Cutting planes from counting electrons and coupling spins: 11 electrons in 8 orbitals of O=CH···H···F with H1 1.22 Å from C and 1.33 Å from F

The reacting complex O=CH···H···F, with H1 1.22 Å from C and 1.33 Å from F, in a straight line. It lies in the xy plane. Bond lengths in Å: C–O 1.19. We keep 11 electrons in 8 localized ROHF/6-31G orbitals of the doublet, and freeze the other 14. Filled in the mean field: 1 = p(F), 2 = p(O), 3 = πz(C–O), 4 = σ(H1–C), 5 = p′(F). Half filled: 6 = pz(F). Empty: 7 = πz*(C–O), 8 = σ*(H1–C).

H = Σ h_pq E_pq + ½ Σ (pq|rs)(E_pq E_rs − δ_qr E_ps), where E_pq = a_p†a_q + b_p†b_q, and a and b annihilate up and down electrons. Our bounds are for this finite model, defined by these rounded integrals, with h_pq = h_qp, (pq|rs) = (qp|rs) = (rs|pq) and all others zero. Repulsion integrals under 4 were replaced by their mean field. All energies are in millihartree.
h11 = −5411, h22 = −3793, h33 = −3772, h44 = −4139, h55 = −5354, h66 = −5400, h77 = −3461, h88 = −3550, h12 = −10, h14 = 65, h18 = −230, h24 = −70, h25 = −1, h28 = 40, h36 = −22, h37 = 132, h45 = −1, h48 = −107, h67 = 18
(11|11) = 916, (11|22) = 164, (11|33) = 175, (11|44) = 307, (11|55) = 828, (11|66) = 839, (11|77) = 192, (11|88) = 384, (22|22) = 761, (22|33) = 572, (22|44) = 305, (22|55) = 160, (22|66) = 160, (22|77) = 502, (22|88) = 307, (33|33) = 566, (33|44) = 361, (33|55) = 170, (33|66) = 170, (33|77) = 531, (33|88) = 348, (44|44) = 673, (44|55) = 286, (44|66) = 286, (44|77) = 440, (44|88) = 619, (55|55) = 924, (55|66) = 844, (55|77) = 186, (55|88) = 355, (66|66) = 951, (66|77) = 186, (66|88) = 357, (77|77) = 562, (77|88) = 415, (88|88) = 634
(14|14) = 7, (15|15) = 46, (16|16) = 46, (18|18) = 40, (23|23) = 26, (24|24) = 5, (27|27) = 15, (28|28) = 18, (34|34) = 15, (37|37) = 167, (38|38) = 8, (47|47) = 35, (48|48) = 153, (56|56) = 47, (58|58) = 6, (68|68) = 6, (78|78) = 20
(11|12) = −6, (11|14) = 9, (11|18) = 112, (11|24) = −12, (11|28) = −26, (11|36) = 9, (11|37) = 24, (11|48) = 82, (11|67) = −9, (22|18) = −21, (22|24) = 17, (22|28) = 70, (22|36) = −8, (22|37) = −171, (22|48) = −50, (22|67) = 5, (33|14) = 6, (33|18) = −25, (33|24) = 16, (33|28) = 34, (33|36) = −7, (33|37) = −93, (33|48) = −73, (33|67) = 4, (44|12) = 7, (44|14) = −10, (44|18) = −56, (44|24) = −8, (44|28) = −37, (44|37) = 98, (44|48) = −19, (55|12) = −6, (55|14) = 9, (55|18) = 102, (55|24) = −11, (55|28) = −23, (55|36) = 9, (55|37) = 21, (55|48) = 70, (55|67) = −9, (66|12) = −6, (66|14) = 10, (66|18) = 105, (66|24) = −11, (66|28) = −23, (66|36) = 10, (66|37) = 22, (66|48) = 71, (66|67) = −11, (77|14) = 8, (77|18) = −32, (77|24) = 13, (77|28) = 18, (77|36) = −6, (77|37) = −8, (77|48) = −101, (88|12) = 7, (88|14) = −18, (88|18) = −46, (88|24) = −11, (88|28) = −39, (88|37) = 80, (88|48) = 30
(14|18) = 10, (14|48) = −25, (15|58) = 8, (16|68) = 9, (18|28) = 4, (18|37) = −9, (23|27) = −18, (23|78) = −5, (24|48) = −18, (28|37) = −39, (28|48) = −12, (34|38) = −10, (34|47) = 23, (34|78) = −15, (37|48) = −32, (38|47) = −14, (38|78) = 11, (47|78) = −23

How far can a lower bound on the energy E of the lowest doublet be raised by linear inequalities that can be derived by hand, with no new matrix conditions? The variational 2-RDM (two-electron reduced density matrix) lower bound, or bootstrap, is a semidefinite program. Its unknowns are the one- and two-body moments (expectation values), and it minimizes ⟨H⟩ under conditions that the true state meets. The moments that it finds, the minimizer, need not be those of any state. They can be taken real, and averaged over spin rotations and the changes of orbitals' signs that leave H unchanged. For an open shell, averaging over rotations makes the program smaller but the bound weaker. We start with the sum rules ⟨N⟩ = 11, ⟨E_pq N⟩ = 11⟨E_pq⟩ and ⟨S²⟩ = ¾, and with ⟨O†O⟩ ≥ 0 for every O that removes two electrons (the P condition), adds two (Q) or moves one (G). At each step we try several further conditions, and keep the cheapest that gains at least three quarters as much as the best.

For orbital 1, say, n1 = E11, m1 = 2 − n1, q1 = n1 − 1, S1 is its spin, and z1, s1 and d1 project on zero, single and double occupation. A configuration lists the number of electrons in each orbital. The upper bound comes from a truncated configuration-interaction (CI) trial state, here multireference CISD (up to two electrons moved from 12222200, 22212200 or 12022220), at −28952.864. Its main configurations, with their weights rounded down, are 12222200 81.8%, 22212200 8.3%, 12022220 3.3%, 21222200 3.1%, 12202202 0.66%, 12212201 0.50%. We build several such states with the help of full CI, which is affordable here, and pick one with a small error. Full CI also guides the search, by showing how much is left to gain. Numbers are computed in floating point unless they are called proved. Proved bounds are rounded outwards. Unproved energies and gains can be off by 1 in their last digit, as we round them so that they add up. Working uses the printed numbers, an expectation value given without working uses the unrounded moments, and a 0 may be a small number rounded.

Step 1. P, Q and G give −28965.099, which leaves a gap of 12.235. We show a few of the moments, rounded, in units of 10⁻⁴. We mostly pick ones that differ a lot from the trial state's, or that a test below depends on.
moment | meaning | trial state | minimizer
d8 | σ*(H1–C) doubly occupied | 75 | 146
m2 | holes in p(O) | 418 | 741
s1 | p(F) singly occupied | 8742 | 8354
S1·S3 | spin correlation of p(F) and πz(C–O) | −4 | 118
S1·S8 | spin correlation of p(F) and σ*(H1–C) | −69 | −218
E81 | an electron from p(F) to σ*(H1–C) | −415 | −656
E84² | a pair from σ(H1–C) to σ*(H1–C) | −1560 | −1941
Against the trial state, the minimizer changes the terms of H that move no electrons by +25.77. Among the others, it saves most on moving an electron from p(F) to σ*(H1–C) (−9.28), then a pair from σ(H1–C) to σ*(H1–C) (−5.83), then an electron from πz(C–O) to πz*(C–O) (−5.80).

To find the numbered tests, we scan thousands of simple inequalities at the minimizer, and pick a few that it breaks, favouring short ones with a large estimated gain.

(1) While σ*(H1–C) holds one electron, the other orbitals have spin 0 or 1, to make ½ in all. Then S8·S = ½(S² + S8² − (S − S8)²) is ¾ or −¼. So S8·S ≥ −¼ s8.
⟨S8·S⟩ = ⟨¾ s8 + S1·S8 + S2·S8 + S3·S8 + S4·S8 + S5·S8 + S6·S8 + S7·S8⟩ = ¾(97) + (−218) + (−59) + 14 + (−32) + 0 + 3 + (−13) ≈ −232
⟨¼ s8 + S8·S⟩ = ¼(97) + (−232) ≈ −208, which is impossible. The trial state gives 52. Mixing in 208/260 ≈ 80% of the trial state would repair it, so alone it can close at most that much of the gap.

(2) The spin of σ*(H1–C) can't pair fully with p(F) and p(O) at once. They have spin j ≤ 1, and its product with a spin ½ is at least −(j + 1)/2. So S8·(S1 + S2) ≥ −s8.
⟨s8 + S1·S8 + S2·S8⟩ = 97 + (−218) + (−59) = −180, which is impossible. The trial state gives 67. So alone it can close at most 180/247 ≈ 73% of the gap.

(3) Let T = S1 + S5 + S8, the spin of p(F), p′(F) and σ*(H1–C), and X = s1 − s5 − s8. If just 1 is singly occupied, X = 1 and a spin is left over, so T² ≥ ¾. Otherwise X ≤ 0. So T² ≥ ¾X.
⟨T² − ¾X⟩ = ⟨(3/2) s5 + (3/2) s8 + 2 S1·S5 + 2 S1·S8 + 2 S5·S8⟩ = (3/2)(1) + (3/2)(97) + 2(0) + 2(−218) + 2(0) = −289, which is impossible. The trial state gives 108. So alone it can close at most 289/397 ≈ 73% of the gap.

A condition's cost is its number of Lagrange multipliers: one for an equation or inequality, and r(r + 1)/2 for each spin block with r rows, which makes 6304 for P, Q and G. Its gain is the rise in the bound when we add it and solve again.
condition | cost | gain
(1) alone | 1 | 1.411
(2) alone | 1 | 1.344
(3) alone | 1 | 0.314
(1) for every choice of orbitals | 8 | 1.411
(2) for every choice of orbitals | 168 | 1.379
(3) for every choice of orbitals | 168 | 0.337
We keep (1) alone, and the gap falls to 10.824.

Step 2.
moment | meaning | trial state | minimizer
d8 | σ*(H1–C) doubly occupied | 75 | 118
s1 | p(F) singly occupied | 8742 | 8328
m4n8 | holes in σ(H1–C) times electrons in σ*(H1–C) | 411 | 629
S1·S8 | spin correlation of p(F) and σ*(H1–C) | −69 | −154
E81 | an electron from p(F) to σ*(H1–C) | −415 | −666

(4) The spin of σ*(H1–C) can't pair fully with p(F) and σ(H1–C) at once. They have spin j ≤ 1. So S8·(S1 + S4) ≥ −s8.
⟨s8 + S1·S8 + S4·S8⟩ = 158 + (−154) + (−30) = −26, which is impossible. The trial state gives 90. So alone it can close at most 26/116 ≈ 22% of the gap.

(5) The spin of p(F) can couple to σ*(H1–C) only while that holds one electron, and S1·S8 is −¾ in a singlet and ¼ in a triplet. So S1·S8 ≥ −¾ s8.
⟨¾ s8 + S1·S8⟩ = ¾(158) + (−154) = −35.5, which is impossible. The trial state gives 54. So alone it can close at most 35.5/89.5 ≈ 40% of the gap.

(6) An odd number of electrons in p(F), σ(H1–C) and σ*(H1–C) leaves a net spin. With Y = q1 − m4 + n8 and T = S1 + S4 + S8, Y + 2Tz is odd, so its square is at least 1, and averaging over rotations gives 3Y² + 4T² ≥ 3.
⟨Y²⟩ = ⟨1 + m4 + n8 − s1 + 2 z4 + 2 d8 − 2 q1m4 + 2 q1n8 − 2 m4n8⟩ = 10000 + 1310 + 394 − 8328 + 2(162) + 2(118) − 2(1057) + 2(82) − 2(629) = 728
⟨T²⟩ = ⟨¾ s1 + ¾ s4 + ¾ s8 + 2 S1·S4 + 2 S1·S8 + 2 S4·S8⟩ = ¾(8328) + ¾(986) + ¾(158) + 2(−61) + 2(−154) + 2(−30) = 6614
⟨3Y² + 4T² − 3⟩ = 3(728) + 4(6614) − 30000 = −1360, which is impossible. The trial state gives 297. So alone it can close at most 1360/1657 ≈ 82% of the gap.

condition | cost | gain
(4) alone | 1 | 0.070
(5) alone | 1 | 0.192
(6) alone | 1 | 0.874
(2) alone | 1 | 0.121
(4), (5) and (6) | 3 | 0.934
(5) for every choice of orbitals | 56 | 0.192
(6) for every choice of orbitals | 56 | 0.875
(4) for every choice of orbitals | 168 | 0.134
(2) for every choice of orbitals | 168 | 0.134
The last addition has cut the gain of (2) from 1.344 to 0.121. We keep (6) alone, and the gap falls to 9.950.

Step 3.
moment | meaning | trial state | minimizer
d8 | σ*(H1–C) doubly occupied | 75 | 121
m6 | holes in pz(F) | 7 | 181
s1 | p(F) singly occupied | 8742 | 8345
q1m6 | excess electrons in p(F) times holes in pz(F) | 6 | 180
E81 | an electron from p(F) to σ*(H1–C) | −415 | −602

(7) An odd number of electrons in p(F) and pz(F) leaves a net spin. With Y = q1 − m6 and T = S1 − S6 + 2 S8, Y + 2Tz is odd, so 3Y² + 4T² ≥ 3.
⟨Y²⟩ = ⟨1 + m6 − s1 + 2 z6 − 2 q1m6⟩ = 10000 + 181 − 8345 + 2(2) − 2(180) = 1480
⟨T²⟩ = ⟨¾ s1 + ¾ s6 + 3 s8 − 2 S1·S6 + 4 S1·S8 − 4 S6·S8⟩ = ¾(8345) + ¾(177) + 3(140) − 2(0) + 4(−125) − 4(18) = 6239.5
⟨3Y² + 4T² − 3⟩ = 3(1480) + 4(6239.5) − 30000 = −602, which is impossible. The trial state gives 860. So alone it can close at most 602/1462 ≈ 41% of the gap.

(8) W = 2 S1·S8 + S2·S8 vanishes unless σ*(H1–C) has an unpaired electron. If only orbital 1 has one too, W ≥ −3/2, and if only 2 has, W ≥ −¾. If both have, W is ¾ in the quartet and −¾ ± ½√3 in the doublets. So, rounding down, W ≥ −(13/8) s8.
⟨(13/8) s8 + 2 S1·S8 + S2·S8⟩ = (13/8)(140) + 2(−125) + (−44) = −66.5, which is impossible. The trial state gives 101. So alone it can close at most 66.5/167.5 ≈ 40% of the gap.

condition | cost | gain
(7) alone | 1 | 0.124
(8) alone | 1 | 0.181
(5) alone | 1 | 0.060
(5) for every choice of orbitals | 56 | 0.060
(7) for every choice of orbitals | 336 | 0.124
(8) for every choice of orbitals | 336 | 0.181
We keep (8) alone, and the gap falls to 9.769.

In one more step we solve with 4 conditions, but the one that we would keep narrows the gap by under 1%. We stop without it.

Erdahl's T1 condition is ⟨O†O + OO†⟩ ≥ 0 for any sum O of products of three annihilators. The three-body terms cancel. T2 is like T1, but for products of a creator followed by two annihilators. T2′ extends T2 by letting each of its two squares add its own single annihilators, on any of the same orbitals, to O.
These three additions cost 3, and close 20% of the gap. Leaving out each addition in turn would lose 0.116, 0.723 and 0.181. For comparison, P, Q and G would leave 6.036 with all of T1 at a cost of 15792, or 0.615 with all of T2′ at a cost of 164856. On top of all of T2′, our inequalities would add next to nothing.

For the member of the multiplet with Sz = S, which S₊ annihilates, instead of the average over rotations, P, Q and G alone would cost 18200 and leave an energy gap of 6.321.

For the conditions that we kept, the Lagrange multipliers write H as a constant plus terms with nonnegative expectation values (a sum-of-squares certificate, too long to print). Rounding them and the trial state, checking in exact arithmetic and rounding the result outwards proves −28962.633 ≤ E ≤ −28952.863.
Evaluating the certificate in the trial state shows where the remaining gap is, rounded so as to add up: 0.733 in P, 2.138 in Q, 5.656 in G, 0.261 in (1), 0.437 in (6) and 0.544 in (8). Full CI gives −28953.102, so 0.238 of the gap is the trial state's own error.